Delsarte–Yudin bounds for 44 pure states on ℂP⁵ with the logarithmic repulsion −ln r

N = 44 pure states of a system with 6 levels act as classical particles. Unit vectors x and y have the distance r = √(1 − |⟨x,y⟩|²). The energy E sums −ln r over all 946 pairs, and E₀ is its minimum.

Bounds are rounded outwards (lower ones down, upper ones up). Gaps come from the printed bounds, and shares of the gap are rounded so that they add up.

With t = |⟨x,y⟩|², a pair has f(t) = −½ ln(1 − t). The zonal polynomials of ℂP⁵ are P₁ = (6t − 1)/5, P₂ = (28t² − 14t + 1)/15, P₃ = (120t³ − 108t² + 24t − 1)/35, P₄ = (495t⁴ − 660t³ + 270t² − 36t + 1)/70, … By the addition theorem, each structure factor S_k = 1 + (1/22) Σ_pairs P_k(t) is a sum of squares. For h = Σ c_k P_k,
E = 968 c₀ − 22 h(1) + Σ_pairs (f − h) + 22 Σ_(k≥1) c_k S_k,
so E₀ ≥ 968 c₀ − 22 h(1) if h ≤ f and c₁, c₂, … ≥ 0.

Where should h touch f? The uniform moments are ⟨t^j⟩ = 1/6, 1/21, 1/56, … If S₁ to S_m vanished, a particle's 43 partners would have Σ t^j = 44⟨t^j⟩ − 1 = 19/3, 23/21, −3/14, … up to j = m. Rule m, the Gauss or Radau quadrature for these sums, puts w partners at each root t of a polynomial. As f's derivatives are nonnegative, its Hermite interpolant there is an h ≤ f. Each has c_k ≥ 0, and proves E₀ ≥ 22 Σ w f. The last column is the rule's own 1 + Σ w P_(m+1)(t), which no real configuration can make negative. All entries are calculated from the unrounded t and w.
m | polynomial | t (w) | f(t) | lower bound | S_(m+1)
1 | 129t − 19 | 0.147 (43) | 0.07967 | 75.36 | −0.30
2 | t(133t − 23) | 0 (6.38), 0.173 (36.62) | 0, 0.09493 | 76.4895 | 1.4
At m = 3, 112t² + 259t − 41 has a root outside (0, 1). Rule 2 has S₄ = 1.0, S₅ = 0.86, S₆ = 1.1, S₇ = 0.95, S₈ = 1.0, and nothing negative up to k = 14, so by duality those degrees add nothing.

For an explicit h of degree 2, round the nodes to 0, 0.17, 0.17 (doubled where h is tangent). Calculated unrounded and shown to 7 decimals, f's divided differences are
order 0: 0, 0.0931648, 0.0931648
order 1: 0.5480282, 0.6024096
order 2: 0.319891
h = 0.5480282t + 0.319891t(t − 0.17)
= 0.4936467t + 0.319891t²
= 0.0975074 + 0.5446602 P₁ + 0.1713702 P₂.
Here f − h = t(t − 0.17)² f⁽³⁾(ξ)/6 ≥ 0, h(1) = 0.813538 and E₀ ≥ 76.489.

The best of 1000 numerical descents has, numerically, 44 inequivalent sites, with t from 2×10⁻⁵ to 0.267. Its verified energy gives 76.4895 ≤ E₀ ≤ 76.5699. Random positions average 94.60, so the correlation energy (the amount that the upper bound saves) is 18.03. Relative to the correlation energy, the gap is 6.7% at degree 1 and 0.45% at 2.

Of the remaining gap of 0.0804, Σ (f − h) supplies 87.6% (all shares are uncertified, and from unrounded values). Here the trial's pairs are assigned to the relaxed optimum's nearest shell in t:
r | partners, relaxed | partners, trial | share of gap
0.909 | 36.6 | 35.45 | 60.9%
1.000 | 6.38 | 7.55 | 26.7%
The S_k supply 12.4%. Forbidding P_k at degree 2 adds the last column to the relative gap. A 0 means zero within the solvers' tolerance.
k | c_k | relaxed S_k | trial S_k | share of gap | loss
1 | 0.545 | 0 | 4.2×10⁻⁶ | 0.1% | 424%
2 | 0.172 | 0 | 0.0026 | 12.3% | 6.2%

No slack term can exceed the gap, so a ground state has every r ≥ 0.57 (by interval bounds on the last f − h; the trial's least is 0.856) and S₁ ≤ 0.0804/(22c₁) ≤ 0.0068.